Temple's inequality by Wick ordering in two dimensions

(a) A particle in two dimensions has H = −∇² + V with V = y⁴/10 + x² + xy/10 + y² (ħ²/2m = 1). E₀ is its lowest energy. Enclose E₀ from the mean and variance of H in a Gaussian.
(b) As in (a), with V = y⁴/10 + x² + xy/5 + y².
(c) As in (a), with V = y⁴/10 + x² + xy/2 + y².

Bounds are rounded outwards (lower ones down, upper ones up), and energy variances are rounded up. Gaps and percentages come from the rounded numbers as printed.

(a) The ground state is unchanged by every reversal of coordinates that keeps V; let E₁ be the next such level. With V₀ = 81x²/100 + y²,
  V − V₀ = (1/10)(y² − 5/3)² + (19/100)(x + 5y/19)² + 73y²/228 − 5/18
V₀'s first such excited state is the one that grows as x² times its Gaussian, at 9/10 + 1 + 9/5 + 9/5 = 11/2, so E₁ ≥ 11/2 − 5/18 = 47/9 = ρ. If E₁ ≥ ρ, then (H − E₀)(H − ρ) ≥ 0, so a state of mean energy η < ρ and variance σ² gives Temple's bounds η − σ²/(ρ − η) ≤ E₀ ≤ η.

If a Gaussian φ² gives x the variance α, the Wick powers :x²: = x² − α, :x³: = x³ − 3αx and :x⁴: = x⁴ − 6αx² + 3α² are orthogonal, with ⟨(:xⁿ:)²⟩ = n!αⁿ. Mixed powers are their products. In them, the constant term of Hφ/φ is η and the rest gives σ².

Take φ = e^(−x²/2 − y²/2), with variances (1/2, 1/2). Then
  Hφ/φ = y⁴/10 + xy/10 + 2
    = (1/10):y⁴: + (1/10):xy: + (3/10):y²: + 83/40
  σ² = (1/10)²(3/2) + (1/10)²(1/4) + (3/10)²(1/2) ≤ 0.0625
with 72% of that from :y²:. So η = 83/40 and E₀ ≥ 83/40 − 0.0625/(47/9 − 83/40) = 93139/45320 > 2.0551.

Take φ = e^(−x²/2 − 9y²/16), with variances (1/2, 4/9). Then
  Hφ/φ = y⁴/10 + xy/10 − 17y²/64 + 17/8
    = (1/10):y⁴: + (1/10):xy: + (1/960):y²: + 4463/2160
  σ² = (1/10)²(2048/2187) + (1/10)²(2/9) + (1/960)²(32/81) ≤ 0.0116
with 81% of that from :y⁴:. So η = 4463/2160 and E₀ ≥ 4463/2160 − 0.0116/(47/9 − 4463/2160) > 2.0625.

So 2.0625 ≤ E₀ ≤ 2.0663, a gap of 0.18% of the zero-point energy. Numerically (uncertified) E₀ ≈ 2.06476. On the same scale the lower bounds 2.0551 and 2.0625 miss it by 0.47% and 0.11%, and the upper bounds 2.0750 and 2.0663 by 0.50% and 0.075%.

(b) With V₀ = 49x²/64 + y²,
  V − V₀ = (1/10)(y² − 5/3)² + (15/64)(x + 32y/75)² + 109y²/375 − 5/18
V₀'s first such excited state is the one that grows as x² times its Gaussian, at 7/8 + 1 + 7/4 + 7/4 = 43/8, so E₁ ≥ 43/8 − 5/18 > 5 = ρ.

Take φ = e^(−x²/2 − y²/2), with variances (1/2, 1/2). Then
  Hφ/φ = y⁴/10 + xy/5 + 2
    = (1/10):y⁴: + (1/5):xy: + (3/10):y²: + 83/40
  σ² = (1/10)²(3/2) + (1/5)²(1/4) + (3/10)²(1/2) ≤ 0.07
with 64% of that from :y²:. So η = 83/40 and E₀ ≥ 83/40 − 0.07/(5 − 83/40) = 9599/4680 > 2.0510.

Take φ = e^(−x²/2 − 7y²/12), with variances (1/2, 3/7). Then
  Hφ/φ = y⁴/10 + xy/5 − 13y²/36 + 13/6
    = (1/10):y⁴: + (1/5):xy: − (131/1260):y²: + 6077/2940
  σ² = (1/10)²(1944/2401) + (1/5)²(3/14) + (131/1260)²(18/49) ≤ 0.0207
with 41% of that from :xy:. So η = 6077/2940 and E₀ ≥ 6077/2940 − 0.0207/(5 − 6077/2940) > 2.0599.

So 2.0599 ≤ E₀ ≤ 2.0671, a gap of 0.35% of the zero-point energy. Numerically (uncertified) E₀ ≈ 2.06318. On the same scale the lower bounds 2.0510 and 2.0599 miss it by 0.59% and 0.16%, and the upper bounds 2.0750 and 2.0671 by 0.57% and 0.19%.

(c) With V₀ = 25x²/36 + y²,
  V − V₀ = (1/10)(y² − 5/4)² + (11/36)(x + 9y/11)² + y²/22 − 5/32
V₀'s first such excited state is the one that grows as x² times its Gaussian, at 5/6 + 1 + 5/3 + 5/3 = 31/6, so E₁ ≥ 31/6 − 5/32 > 5 = ρ.

Take φ = e^(−x²/2 − y²/2), with variances (1/2, 1/2). Then
  Hφ/φ = y⁴/10 + xy/2 + 2
    = (1/10):y⁴: + (1/2):xy: + (3/10):y²: + 83/40
  σ² = (1/10)²(3/2) + (1/2)²(1/4) + (3/10)²(1/2) ≤ 0.123
with 51% of that from :xy:. So η = 83/40 and E₀ ≥ 83/40 − 0.123/(5 − 83/40) = 15857/7800 > 2.0329.

Take φ = e^(−x²/2 − 3y²/5), with variances (1/2, 5/12). Then
  Hφ/φ = y⁴/10 + xy/2 − 11y²/25 + 11/5
    = (1/10):y⁴: + (1/2):xy: − (19/100):y²: + 331/160
  σ² = (1/10)²(625/864) + (1/2)²(5/24) + (19/100)²(25/72) ≤ 0.0719
with 72% of that from :xy:. So η = 331/160 and E₀ ≥ 331/160 − 0.0719/(5 − 331/160) > 2.0442.

So 2.0442 ≤ E₀ ≤ 2.0688, a gap of 1.2% of the zero-point energy. Numerically (uncertified) E₀ ≈ 2.05196. On the same scale the lower bounds 2.0329 and 2.0442 miss it by 0.93% and 0.38%, and the upper bounds 2.0750 and 2.0688 by 1.1% and 0.82%.